Intermediate Hamiltonians for a Jaffe halo

In the continuum in three dimensions, H = −½∇² + V(r) (ħ = 1, unit mass), with V(r) = −50 ln(1 + 1/r). Bound the lowest level E with ℓ = 0 and with ℓ = 1, by splitting off a solvable Coulomb Hamiltonian H₀ and projecting the rest on N functions. Errors, in brackets, are relative to the binding energy.

Bounds are rounded outwards (lower ones down, upper ones up), and the Sturmians' κ and Z in the safe direction. Errors come from the printed numbers.

Write H = H₀ + W with W > 0. By Cauchy–Schwarz, W ≥ Σ|i⟩(B⁻¹)ᵢⱼ⟨j| for any N functions, where Bᵢⱼ = ⟨i|1/W|j⟩. Bazley takes H₀'s lowest eigenstates, so the levels are bounded below by those of an N×N matrix, but capped at the first level of H₀ that is left out. Ritz's upper bound uses ⟨i|W|j⟩ in place of B⁻¹. Integrals and eigenvalues are enclosed in interval arithmetic, and errors are measured from the middle of a validated node count's interval. The tables give that matrix's lowest eigenvalue, the cap, and the resulting bounds.

For ℓ = 0, −72.1097324 < E < −72.1097322, and the next level is between −42.102 and −42.101. The base potential −53/r leaves W = 53/r − 50 ln(1/r + 1). H₀'s levels begin −1404.5, −2809/8 and −2809/18, and its first two reduced radial functions are r e^(−53r) and (1 − 53r/2)r e^(−53r/2). In the first, ⟨1/W⟩ ≈ 0.000604013, whose inverse 1655.59 replaces ⟨W⟩ ≈ 2620.58. For N = 2, with normalized functions, B ≈ [[0.0006040132, −0.0002581673], [−0.0002581673, 0.002909689]] and B⁻¹ ≈ [[1720.854, 152.6858], [152.6858, 357.2267]].
N | matrix's lowest | cap | lower | Ritz | lower, next level
1 | 251.1 | −2809/8 | −352 (388%) | 1217 (1790%) | −352 (736%)
2 | −56.43 | −2809/18 | −156.1 (116%) | −33.6 (53%) | −157 (273%)
3 | −73.041 | −2809/32 | −87.8 (22%) | −70.5 (2.2%) | −87.8 (109%)
4 | −73.20 | −56.18 | −73.2 (1.5%) | −71.49 (0.86%) | −56.2 (33%)
6 | −73.19 | −2809/98 | −73.2 (1.5%) | −71.49 (0.86%) | −42.54 (1.0%)
The cap sets the lower bound on E at N = 1, 2 and 3.

The deeper base −82/r, tuned for N = 6, has the levels −3362, −840.5 and −3362/9. In its lowest state, ⟨1/W⟩ ≈ 0.0002358937, whose inverse 4239.20 replaces ⟨W⟩ ≈ 6514.24. For N = 2, with normalized functions, B ≈ [[0.0002358937, −0.00009364271], [−0.00009364271, 0.001026458]] and B⁻¹ ≈ [[4398.49, 401.270], [401.270, 1010.83]].
N | matrix's lowest | cap | lower | Ritz | lower, next level
1 | 877.2 | −840.5 | −841 (1070%) | 3153 (4470%) | −841 (1900%)
2 | 13.01 | −3362/9 | −374 (419%) | 70 (197%) | −374 (788%)
3 | −64.44 | −1681/8 | −211 (193%) | −57.2 (21%) | −211 (401%)
4 | −72.437 | −134.48 | −134.5 (87%) | −71.0 (1.5%) | −134.5 (219%)
6 | −72.7401 | −3362/49 | −72.75 (0.89%) | −71.72 (0.54%) | −68.7 (63%)
The cap sets the lower bound on E at N = 1, 2, 3 and 4.

Bound Coulomb states are not complete, but the Sturmians Sₙ, which are r e^(−κr) times Laguerre polynomials orthonormal in the weight 1/r, are. With a base −Z/r, they make H₀ + ½κ² diagonal, with entries κ(n + 1) − Z for n = 0, 1, …. Projecting W on Sₙ/r then proves E ≥ −½κ² if that diagonal plus B⁻¹ is positive, and no omitted entry is negative. Any Z ≥ 50 keeps W positive, and Z is taken about as large as the omitted entries allow. The Ritz column uses its own κ, at which −½κ² is its result, with a safety margin of 0.00002%. For N = 1, κ = 26.5 and Z = 53 give the entries −26.5 and 0, and B⁻¹ ≈ 46.9573 lifts the first to 20. For N = 2, κ = 17.7 and Z = 53 give the entries −35.3, −17.6 and 0.1. Then B ≈ [[0.02222737, −0.001910238], [−0.001910238, 0.02466323]], and the sum [[9.99105, 3.50792], [3.50792, 23.2179]] has determinant 220.
N | κ | Z | lower | Sturmian Ritz | time
1 | 26.5 | 53 | −352 (388%) | −56.1 (22%) | 70 ms
2 | 17.7 | 53 | −156.7 (117%) | −71.19 (1.3%) | 0.2 s
3 | 13.3 | 53 | −88.5 (23%) | −72.094 (0.022%) | 0.3 s
4 | 12.0091422 | 60 | −72.109749 (0.000023%) | −72.109668 (0.000089%) | 0.4 s
From below, four Sturmians beat the best result with six bound states.

For ℓ = 1, −48.3515509 < E < −48.3515508, and the next level is between −32.19758 and −32.19757. With the base −53/r, H₀'s levels begin −2809/8, −2809/18 and −2809/32, and its first two reduced radial functions are r²e^(−53r/2) and (1 − 53r/6)r²e^(−53r/3). In the first, ⟨1/W⟩ ≈ 0.002347727, whose inverse 425.944 replaces ⟨W⟩ ≈ 574.570. For N = 2, with normalized functions, B ≈ [[0.002347727, −0.001050022], [−0.001050022, 0.007342107]] and B⁻¹ ≈ [[455.050, 65.0784], [65.0784, 145.508]].
N | matrix's lowest | cap | lower | Ritz | lower, next level
1 | 74.8 | −2809/18 | −157 (225%) | 224 (563%) | −157 (388%)
2 | −39.98 | −2809/32 | −87.8 (82%) | −31.7 (34%) | −87.8 (173%)
3 | −48.2624 | −56.18 | −56.2 (16%) | −47.89 (0.95%) | −56.2 (75%)
4 | −48.36049 | −2809/72 | −48.3605 (0.019%) | −48.3430 (0.018%) | −39.1 (21%)
6 | −48.36016 | −2809/128 | −48.3602 (0.018%) | −48.3438 (0.016%) | −32.2045 (0.022%)
The cap sets the lower bound on E at N = 1, 2 and 3.

The deeper base −78/r, tuned for N = 6, has the levels −760.5, −338 and −1521/8. In its lowest state, ⟨1/W⟩ ≈ 0.000942463, whose inverse 1061.05 replaces ⟨W⟩ ≈ 1375.38. For N = 2, with normalized functions, B ≈ [[0.000942463, −0.000375519], [−0.000375519, 0.00262621]] and B⁻¹ ≈ [[1125.15, 160.884], [160.884, 403.782]].
N | matrix's lowest | cap | lower | Ritz | lower, next level
1 | 300.5 | −338 | −338 (599%) | 615 (1370%) | −338 (950%)
2 | −4.36 | −1521/8 | −191 (295%) | 16.7 (135%) | −191 (493%)
3 | −43.05 | −121.68 | −121.7 (152%) | −40.0 (17%) | −121.7 (278%)
4 | −48.105 | −84.5 | −84.5 (75%) | −47.85 (1.0%) | −84.5 (162%)
6 | −48.35358 | −1521/32 | −48.3536 (0.0042%) | −48.3494 (0.0044%) | −47.6 (48%)
The cap sets the lower bound on E at N = 1, 2, 3 and 4.

With Sturmians, the entries are κ(n + 2) − Z. For N = 1, κ = 17.67 and Z = 53 give the entries −17.66 and 0.01, and B⁻¹ ≈ 40.2439 lifts the first to 23. For N = 2, κ = 13.25 and Z = 53 give the entries −26.5, −13.25 and 0. Then B ≈ [[0.02640975, −0.003042483], [−0.003042483, 0.02917359]], and the sum [[11.8253, 3.99690], [3.99690, 21.4444]] has determinant 240.
N | κ | Z | lower | Sturmian Ritz | time
1 | 17.67 | 53 | −157 (225%) | −40.5 (16%) | 60 ms
2 | 13.25 | 53 | −87.8 (82%) | −47.77 (1.2%) | 0.2 s
3 | 10.6 | 53 | −56.2 (16%) | −48.3424 (0.019%) | 0.3 s
4 | 9.833773559 | 59 | −48.35155121 (7.4×10⁻⁷%) | −48.351539 (0.000025%) | 0.4 s
From below, four Sturmians beat the best result with six bound states.